The mixture A₄B₄ in a one-dimensional trap, with contact forces

Four bosons A of mass 1 and four bosons B of mass 2 move in ℝ, each with p²/2m + ½mx² (ħ = ω = 1). A pair at distance r has V = −0.2δ(r) for AA, V = 0.2δ(r) for AB and V = −0.1δ(r) for BB. E is the ground-state energy.

Bounds, including those on the pairs' levels, are rounded outwards (lower ones down, upper ones up). The gap and percentages come from the printed numbers.

The total mass is 4 + 8 = 12. Post's identity makes H − 1/2 a sum of pair terms ½wp² + ½kr² + V, with k = mm′/12 and w = (m + m′)²/(12mm′). For gδ(r) the lowest level is η√(wk), where 2Γ(¾ − η/2)/Γ(¼ − η/2) = −γ and γ = g/(w³k)^¼.
pair | number | k | w | √(wk) | γ | η | level ≥
AA | 6 | 1/12 | 1/3 | 0.1667 | −0.8485 | −0.1728 | −0.0289
AB | 16 | 1/6 | 3/8 | 0.25000 | 0.6532 | 0.78878 | 0.1971
BB | 6 | 1/3 | 1/3 | 0.3333 | −0.3000 | 0.3094 | 0.1031
So E ≥ 0.5 − 6 × 0.0289 + 16 × 0.1971 + 6 × 0.1031 = 4.0988.

The internal kinetic energy of A₄ and B₄ can be reshared, since any normalized mix of pᵢ − P/N, pⱼ − P′/N′ and two species' relative momentum is conjugate to r, with P and P′ their total momenta. A share s from N bosons of total mass M gives like pairs w = 4s/M, and n unlike pairs √w = Σ√(s(N − 1)²/Mn) + √((M + M′)²/12MM′n). A gives 0.6 (was 1/3) to AA and 0.4 (was 2/3) to AB; B gives 0.23 (was 1/3) to AB and 0.77 (was 2/3) to BB (20 ms to optimize).
pair | w, rounded down | √(wk) | γ | η | level ≥
AA | 0.6 × 1 ≥ 0.60000 | 0.2236 | −0.5460 | 0.1168 | 0.0261
AB | [√(0.4 × 9/64) + √(0.23 × 9/128) + √(3/128)]² ≥ 0.26773 | 0.21124 | 0.8410 | 0.84836 | 0.1792
BB | 0.77 × 1/2 ≥ 0.38500 | 0.3582 | −0.2693 | 0.3310 | 0.1185
Now E ≥ 0.5 + 6 × 0.0261 + 16 × 0.1792 + 6 × 0.1185 = 4.2348.

From above take exp(−½Σar²), with a = 0.13 for AA, 0.11 for AB and 0.4 for BB. A pair has ⟨r²⟩ = (1/2)R and ⟨δ⟩ = 1/√(πR), where R is its resistance in a network of conductances a. Modes within A have stiffness 4 × 0.13 + 4 × 0.11 = 0.96 and within B have stiffness 4 × 0.11 + 4 × 0.4 = 2.04. Energies are rounded up.
pair | R | (1/4)a(1/m + 1/m′) | (1/4)kR | ⟨V⟩ | all such pairs
AA | 2/0.96 ≈ 2.0833 | 0.06500 | 0.04341 | −0.07817 | 0.18144
AB | (3/4)/0.96 + (3/4)/2.04 + 1/1.760 ≈ 1.717 | 0.04125 | 0.07155 | 0.08612 | 3.18272
BB | 2/2.04 ≈ 0.9804 | 0.10000 | 0.08170 | −0.05698 | 0.74832
With the centre of mass, E ≤ 4.6125.

So 4.2348 ≤ E ≤ 4.6125. The gap 0.3777 is 17% of the trial state's Σ|⟨V⟩| = 2.19, and resharing closed 26% of Post's. Gaussians of the unrounded widths overshoot the reshared levels by totals of 0.0668 for AA, 0.2792 for AB and 0.0264 for BB, leaving 0.0053 for the trial state's extra kinetic energy and rounding. Repulsion wins, as E is above the free 4.

Changing only AB gives:
V for AB | A's share to AB | Post | reshared | upper
−0.2δ(r) | 0.6 | 1.030 | 1.071 | 1.471
0.1δ(r) | 0.38 | 3.594 | 3.741 | 3.907
0.4δ(r) | 0.47 | 4.806 | 4.887 | 5.902